Lehmann's and Ritz's bounds from two functions for a well between two plateaus

(a) A particle on the line has H = −d²/dx² + V with V = 60 tanh⁴x − (1/2) tanh²x + (1/2) tanh x (ħ²/2m = 1). E₀ < E₁ < … are its levels. Enclose E₀ and E₁ with 2 × 2 matrices.
(b) As in (a), with V = 60 tanh⁴x − (1/2) tanh²x + 9 tanh x.

Bounds, including those on roots, are rounded outwards (lower ones down, upper ones up). Percentage gaps come from the rounded numbers as printed.

(a) Put t = tanh x ∈ (−1, 1), so that t′ = 1 − t² and V = 60t⁴ − t²/2 + t/2, which tends to 59 on the left and 60 on the right.

Let E₂ mean the edge of the continuum if there is no third level. The Rosen–Morse potential V₀ = 42t² has levels eₙ = 42 − (6 − n)² while 6 − n > 0, and a continuum from 42. Since
  V − V₀ + 63/8 = 60t⁴ − 85t²/2 + t/2 + 63/8 = (t + 3/5)²[60(t − 3/5)² + 2/15] + (17/30)(t + 3/10)² ≥ 0
min–max gives E₂ ≥ 26 − 63/8 = 145/8.

Put K = H − 145/8, and take χ₁ = φ = e^(−x/2) sech⁵x and χ₂ = tφ. Then Kχ₁ = (60t⁴ − 61t²/2 − 9t/2 − 107/8)φ and Kχ₂ = (60t⁵ − 85t³/2 − 11t²/2 − 11t/8 + 1)φ. Averaging over the normalized φ², (n + 10)⟨tⁿ⁺¹⟩ = n⟨tⁿ⁻¹⟩ − ⟨tⁿ⟩, so ⟨t⟩ = −1/10, ⟨t²⟩ = 1/10, ⟨t³⟩ = −1/40, ⟨t⁴⟩ = 1/40, ⟨t⁵⟩ = −1/112, ⟨t⁶⟩ = 1/112, ⟨t⁷⟩ = −1/256, ⟨t⁸⟩ = 1/256, ⟨t⁹⟩ = −1/512 and ⟨t¹⁰⟩ = 1/512. Then
  A₁₁ = (χ₁, Kχ₁) = ⟨60t⁴ − 61t²/2 − 9t/2 − 107/8⟩ = 3/2 − 61/20 + 9/20 − 107/8 = −579/40
  A₁₂ = (χ₁, Kχ₂) = ⟨60t⁵ − 85t³/2 − 11t²/2 − 11t/8 + 1⟩ = −15/28 + 17/16 − 11/20 + 11/80 + 1 = 39/35
  A₂₂ = (χ₂, Kχ₂) = ⟨60t⁶ − 85t⁴/2 − 11t³/2 − 11t²/8 + t⟩ = 15/28 − 17/16 + 11/80 − 11/80 − 1/10 = −351/560
  B₁₁ = (Kχ₁, Kχ₁) = ⟨3600t⁸ − 3660t⁶ − 540t⁵ − 2699t⁴/4 + 549t³/2 + 6689t²/8 + 963t/8 + 11449/64⟩ = 225/16 − 915/28 + 135/28 − 2699/160 − 549/80 + 6689/80 − 963/80 + 11449/64 = 95397/448
  B₁₂ = (Kχ₁, Kχ₂) = ⟨3600t⁹ − 4380t⁷ − 600t⁶ + 1645t⁵/4 + 419t⁴ + 5081t³/8 + 197t²/4 + 889t/64 − 107/8⟩ = −225/32 + 1095/64 − 75/14 − 235/64 + 419/40 − 5081/320 + 197/40 − 889/640 − 107/8 = −12717/896
  B₂₂ = (Kχ₂, Kχ₂) = ⟨3600t¹⁰ − 5100t⁸ − 660t⁷ + 6565t⁶/4 + 1175t⁵/2 + 1177t⁴/8 − 559t³/8 − 583t²/64 − 11t/4 + 1⟩ = 225/32 − 1275/64 + 165/64 + 6565/448 − 1175/224 + 1177/320 + 559/320 − 583/640 + 11/40 + 1 = 4377/896
and the overlaps are S = [[1, −1/10], [−1/10, 1/10]]. A is negative definite, with determinant 245583/31360.

Write E = 145/8 − s. Ritz's det(A + sS) = 0 is 1568s² − 32256s + 136435 = 0, with roots of at least 14.619 and 5.951. Lehmann's det(B + sA) = 0 is 3492736s² − 76958080s + 374101805 = 0, with roots of at most 14.794 and 7.241. The latter is Ritz's method for 1/K on the vectors Kχ, and gives lower bounds on E₀ and E₁, since K has no third negative level.

So 3.331 ≤ E₀ ≤ 3.506 and 10.884 ≤ E₁ ≤ 12.174, gaps of 2.1% and 16% of the numerical spacing. The uncertified numerical values are 3.4195 and 11.6807.

(b) Put t = tanh x ∈ (−1, 1), so that t′ = 1 − t² and V = 60t⁴ − t²/2 + 9t, which tends to 101/2 on the left and 137/2 on the right.

The Rosen–Morse potential V₀ = 42t² + 9t has levels eₙ = 42 − (6 − n)² − (81/4)/(6 − n)² while 6 − n > 3√2/2, and a continuum from 33. Since
  V − V₀ + 38/5 = 60t⁴ − 85t²/2 + 38/5 = 60(t² − 17/48)² + 71/960 ≥ 0
min–max gives E₂ ≥ 1583/64 − 38/5 = 5483/320 > 17.

Put K = H − 17, and take χ₁ = φ = e^(−x/2) sech⁵x and χ₂ = tφ. Then Kχ₁ = (60t⁴ − 61t²/2 + 4t − 49/4)φ and Kχ₂ = (60t⁵ − 85t³/2 + 3t² − t/4 + 1)φ. Averaging over the normalized φ², (n + 10)⟨tⁿ⁺¹⟩ = n⟨tⁿ⁻¹⟩ − ⟨tⁿ⟩, so ⟨t⟩ = −1/10, ⟨t²⟩ = 1/10, ⟨t³⟩ = −1/40, ⟨t⁴⟩ = 1/40, ⟨t⁵⟩ = −1/112, ⟨t⁶⟩ = 1/112, ⟨t⁷⟩ = −1/256, ⟨t⁸⟩ = 1/256, ⟨t⁹⟩ = −1/512 and ⟨t¹⁰⟩ = 1/512. Then
  A₁₁ = (χ₁, Kχ₁) = ⟨60t⁴ − 61t²/2 + 4t − 49/4⟩ = 3/2 − 61/20 − 2/5 − 49/4 = −71/5
  A₁₂ = (χ₁, Kχ₂) = ⟨60t⁵ − 85t³/2 + 3t² − t/4 + 1⟩ = −15/28 + 17/16 + 3/10 + 1/40 + 1 = 1037/560
  A₂₂ = (χ₂, Kχ₂) = ⟨60t⁶ − 85t⁴/2 + 3t³ − t²/4 + t⟩ = 15/28 − 17/16 − 3/40 − 1/40 − 1/10 = −407/560
  B₁₁ = (Kχ₁, Kχ₁) = ⟨3600t⁸ − 3660t⁶ + 480t⁵ − 2159t⁴/4 − 244t³ + 3053t²/4 − 98t + 2401/16⟩ = 225/16 − 915/28 − 30/7 − 2159/160 + 61/10 + 3053/40 + 49/5 + 2401/16 = 230599/1120
  B₁₂ = (Kχ₁, Kχ₂) = ⟨3600t⁹ − 4380t⁷ + 420t⁶ + 2185t⁵/4 − 403t⁴/2 + 2161t³/4 − 273t²/4 + 113t/16 − 49/4⟩ = −225/32 + 1095/64 + 15/4 − 2185/448 − 403/80 − 2161/160 − 273/40 − 113/160 − 49/4 = −32899/1120
  B₂₂ = (Kχ₂, Kχ₂) = ⟨3600t¹⁰ − 5100t⁸ + 360t⁷ + 7105t⁶/4 − 135t⁵ + 121t⁴/4 − 173t³/2 + 97t²/16 − t/2 + 1⟩ = 225/32 − 1275/64 − 45/32 + 1015/64 + 135/112 + 121/160 + 173/80 + 97/160 + 1/20 + 1 = 257/35
and the overlaps are S = [[1, −1/10], [−1/10, 1/10]]. A is negative definite, with determinant 432219/62720.

Write E = 17 − s. Ritz's det(A + sS) = 0 is 9408s² − 185696s + 720365 = 0, with roots of at least 14.432 and 5.305. Lehmann's det(B + sA) = 0 is 576292s² − 12135802s + 54273465 = 0, with roots of at most 14.615 and 6.445.

So 2.385 ≤ E₀ ≤ 2.568 and 10.555 ≤ E₁ ≤ 11.695, gaps of 2.1% and 13% of the numerical spacing. The uncertified numerical values are 2.4839 and 11.3832.